Sturmian bounds for H₆⁵⁺ as a square bipyramid

Nuclei 1–4 (charge 1) are at height z = 0, 1.4 from the z axis, at azimuths 0°, 90°, 180° and 270°; nucleus 5 (charge 1) is at (0,0,2.4); nucleus 6 (charge 1) is at (0,0,−2.4). They are held fixed. An electron in ℝ³, at distances r₁, …, r₆ from them, has H = −½Δ − 1/r₁ − … − 1/r₆ in atomic units. We enclose its ground energy E.

Bounds are rounded outwards (lower ones down, upper ones up), and the ratios Mv/v up for E's lower bound and down for its upper one. Gaps and percentages of −E come from the printed bounds.

The point group D₄h makes the sites within {1–4} and {5,6} equivalent. The table gives the distances Rᵢⱼ, the potential of the other charges Zⱼ, and ⟨H⟩ (rounded up) in each nucleus's own 1s orbital. Distances, overlaps and matrices are shown rounded, but used unrounded.
site | to 1 | to 2 | to 3 | to 4 | to 5 | to 6 | Σ Zⱼ/Rᵢⱼ | 1s energy
1 | 0 | 1.98 | 2.8 | 1.98 | 2.78 | 2.78 | 2.09 | −2.51
5 | 2.78 | 2.78 | 2.78 | 2.78 | 0 | 4.8 | 1.65 | −2.12
Site 1 gives E ≤ −2.51, and merging all 6 units of charge gives E ≥ −18.

In the inner product of −½Δ + k²/2, k/rᵢ = Σₙ Pᵢₙ/n, where Pᵢₙ projects on the n² Sturmians of shell n about site i (hydrogen orbitals, all with exponent k). So H ≥ −k²/2 exactly when K = Σ ZᵢPᵢₙ/n is at most k (Birman–Schwinger). Past shell N, replacing 1/n by 1/(N+1) raises K and gives a lower bound on E, while replacing it by 0 gives an upper bound. As Σₙ Pᵢₙ = 1, either leaves a finite matrix.

For N = 1, K ≤ 3 + ½Σ ZᵢPᵢ₁, and that sum's nonzero eigenvalues are those of Mᵢⱼ = S(Rᵢⱼ)Zⱼ, with the overlap S(R) = (1+kR)e^(−kR). For a positive v, the top one lies between the least and greatest (Mv)ᵢ/vᵢ (Collatz–Wielandt). At k = 3.55, S(1.98) = 0.0071, S(2.78) = 0.00057, S(2.8) = 0.00053 and the rest are under 0.0005. With v = 1 the greatest ratio is 1.016. So K ≤ 3 + 1.016/2 ≤ 3.55, and E ≥ −6.30125.
For the upper bound, K ≥ Σ ZᵢPᵢ₁. At k = 1.5, S(1.98) = 0.204, S(2.78) = 0.080, S(2.8) = 0.078 and S(4.8) = 0.0061. Here are M, with its columns summed over equivalent sites, and a v:
M | 1–4 | 5,6 | v | Mv/v
1 | 1.485 | 0.160 | 2 | 1.565
5 | 0.320 | 1.006 | 1 | 1.646
So K reaches 1.565 ≥ 1.5, and E ≤ −1.125.

For N = 2, K ≤ 2 + Σ Zᵢ(2Pᵢ₁/3 + Pᵢ₂/6). The ground state is positive, hence symmetric, which leaves 6 functions: the 1s, the 2s and the 2p that points away from the centroid, each summed over equivalent sites and divided by the root of their number. With w = kR, overlaps along a bond are e^(−w) times −2w²/3 (1s, 2s), 1+w−2w²/3+w³/3 (2s, 2s), 2w(1+w)/3 (1s, facing 2p), w(1+w−w²)/3 (2s, facing 2p), 1+w−w³/3 (parallel 2pσ) and 1+w+w²/3 (2pπ). At k = 2.75, let G be the Gram matrix, and d be 2.75 − 2 divided by 2Zᵢ/3 or Zᵢ/6. Then G ≤ diag(d) proves K ≤ k.
G | 1s on 1–4 | 2s on 1–4 | 2p on 1–4 | 1s on 5,6 | 2s on 5,6 | 2p on 5,6 | d
1s on 1–4 | 1.060 | −0.189 | −0.163 | 0.012 | −0.053 | −0.052 | 1.125
2s on 1–4 | −0.189 | 1.405 | 0.316 | −0.053 | 0.161 | 0.149 | 4.5
2p on 1–4 | −0.163 | 0.316 | 1.340 | −0.030 | 0.087 | 0.099 | 4.5
1s on 5,6 | 0.012 | −0.053 | −0.030 | 1.000 | −0.0002 | −0.0002 | 1.125
2s on 5,6 | −0.053 | 0.161 | 0.087 | −0.0002 | 1.001 | 0.001 | 4.5
2p on 5,6 | −0.052 | 0.149 | 0.099 | −0.0002 | 0.001 | 1.001 | 4.5
diag(d) − G has the positive pivots 0.0654, 2.55, 2.51, 0.117, 3.37 and 3.37, so E ≥ −3.78125.

More shells, with k tuned, give these bounds in interval arithmetic. Only functions invariant under D₄h are needed, as the ground state is positive.
N | functions | tail 6/(N+1) | lower | upper | gap/(−E) | time
1 | 2 | 3 | −6.16 | −1.18 | 169% | 10 ms
2 | 6 | 2 | −3.73 | −1.84 | 64% | 10 ms
3 | 13 | 3/2 | −3.11 | −2.44 | 23% | 10 ms
4 | 23 | 6/5 | −3.00 | −2.78 | 7.5% | 10 ms
6 | 58 | 6/7 | −2.966 | −2.934 | 1.1% | 20 ms
8 | 116 | 2/3 | −2.959 | −2.944 | 0.51% | 30 ms
12 | 327 | 6/13 | −2.9550 | −2.9505 | 0.15% | 0.1 s
16 | 704 | 6/17 | −2.9541 | −2.9521 | 0.068% | 0.4 s
20 | 1295 | 2/7 | −2.9538 | −2.9526 | 0.041% | 1.7 s
From N = 12 to 20 the gap falls like N^−2.6. The upper bound passes site 1's −2.51 by N = 4. An uncertified Ritz calculation in 294 Gaussians gives −2.9533.

A cut only misprices the weight beyond it. Here, uncertified, are the N = 20 trial state's weights ⟨Pᵢₙ⟩ in percent, the Gaussians' ⟨1/rᵢ⟩ = −∂E/∂Zᵢ, and the same derivative of the N = 2 lower bound.
site | n=1 | 2 | 3 | 4 | 5 | 6 | n>6 | ⟨1/rᵢ⟩ | at N=2
1 | 16.8 | 28.2 | 32.2 | 17.0 | 2.7 | 1.0 | 2.1 | 0.684 | 1.22
5 | 1.7 | 7.1 | 22.8 | 37.6 | 23.8 | 3.3 | 3.7 | 0.408 | 0.839
So ⟨−½Δ⟩ ≈ −2.953 + 4×0.684 + 2×0.408 ≈ 0.60. Cutting only some sites from 16 shells to 2 drops the lower bound from −2.955 to −3.225 for {5,6} (9.1% of −E) and −3.179 for {1–4} (7.6%).

Changing the charge of {1–4}, at N = 16:
charge | E
0.25 | [−1.1667, −1.1644]
0.5 | [−1.6870, −1.6858]
0.75 | [−2.2919, −2.2907]
1 | [−2.9541, −2.9521]
1.25 | [−3.6570, −3.6532]
1.5 | [−4.3939, −4.3869]
E is concave in it, with slope −4⟨1/r₁⟩. So the chords from 1 to 0.75 and 1.25 prove 0.66 ≤ ⟨1/r₁⟩ ≤ 0.705.